Lattice gas on a chain with the infinite-range repulsion 64(1/2)ʳ, altered at short range

Each site of an infinite chain holds at most one classical particle, and every pair at distance r costs V(r) = 64(1/2)ʳ, except that V(4) = 16. Bound the least energy per site, E₀, over all configurations of density θ = 2/9, 4/11, 3/8 or 5/9.

Bounds, including those on the terms of a sum, are rounded outwards (lower ones down, upper ones up). Gaps come from the printed bounds.

Number the particles along the chain. The distance from one to its k-th successor is an integer with mean k/θ. If a potential U is convex, Jensen's inequality says that it costs least when that distance takes only the two nearest integers. Summing over k gives Hubbard's lower bound.

Here V = 32, 16, 8, 16, 2, 1, … is not convex, as its second difference is −22 at r = 4. The greatest convex U below V differs from it in U(4) = 5.

Another bound treats distances below R exactly, by a linear program over the frequencies of R-site windows. The positive tail can be dropped, or kept as a convex potential by extending it linearly inwards. For R = 5 the extension is 6, 5, 4 and 3 at r = 1, 2, 3 and 4, which leaves 26, 11, 4 and 13 for the windows. Hubbard's bound on the convex part is then added to theirs.

At θ = 2/9, k = 1 to 2 cost at least (U(4) + U(5))/2 = 3.5 and U(9) = 0.125 per particle. Each further 2 in k adds 9 to the distances, and all those terms add at least 0.00611. The sum, times θ, gives E₀ ≥ 0.80691. The most even pattern, 100010000 repeated, has E ≤ 2.02914. Repeating 100100001000010000 does better, with E ≤ 0.81397. So Hubbard's bound leaves a gap of 0.87% of that energy. The table gives the lower bounds from windows, with their gaps.

R | tail dropped | tail kept
5 | 0.44444 (45%) | 0.80691 (0.87%)
6 | 0.77777 (4.4%) | 0.80691 (0.87%)
8 | 0.77777 (4.4%) | 0.80691 (0.87%)
10 | 0.80555 (1.0%) | 0.81385 (0.015%)

So 0.81385 ≤ E₀ ≤ 0.81397.

At θ = 4/11, k = 1 to 4 cost at least (U(2) + 3U(3))/4 = 10, (U(5) + U(6))/2 = 1.5, (3U(8) + U(9))/4 = 0.21875 and U(11) = 0.03125 per particle. Each further 4 in k adds 11 to the distances, and all those terms add at least 0.00574. The sum, times θ, gives E₀ ≥ 4.2748. Particles at ⌊k/θ⌋ repeat 10100100100 and have just these distances, at all of which U = V, so they are a ground state, and the same series, rounded up, gives E₀ ≤ 4.2749.

At θ = 3/8, k = 1 to 3 cost at least (U(2) + 2U(3))/3 ≥ 10.66666, (2U(5) + U(6))/3 ≥ 1.66666 and U(8) = 0.25 per particle. Each further 3 in k adds 8 to the distances, and all those terms add at least 0.04934. The sum, times θ, gives E₀ ≥ 4.7372. Particles at ⌊k/θ⌋ repeat 10100100 and have just these distances, at all of which U = V, so they are a ground state, and the same series, rounded up, gives E₀ ≤ 4.7373.

At θ = 5/9, k = 1 to 5 cost at least (U(1) + 4U(2))/5 = 19.2, (2U(3) + 3U(4))/5 = 6.2, (3U(5) + 2U(6))/5 = 1.6, (4U(7) + U(8))/5 = 0.45 and U(9) = 0.125 per particle. Each further 5 in k adds 9 to the distances, and all those terms add at least 0.052. The sum, times θ, gives E₀ ≥ 15.348. The most even pattern, 110101010 repeated, has E ≤ 19.016. Repeating 110101101011010010 does better, with E ≤ 17.088. So Hubbard's bound leaves a gap of 10%.

R | tail dropped | tail kept
5 | 15.555 (9.0%) | 17.015 (0.43%)
6 | 16.555 (3.1%) | 17.043 (0.26%)
8 | 16.916 (1.0%) | 17.070 (0.11%)
10 | 17.041 (0.28%) | 17.084 (0.023%)

So 17.084 ≤ E₀ ≤ 17.088.

The linear programs took 0.3 s.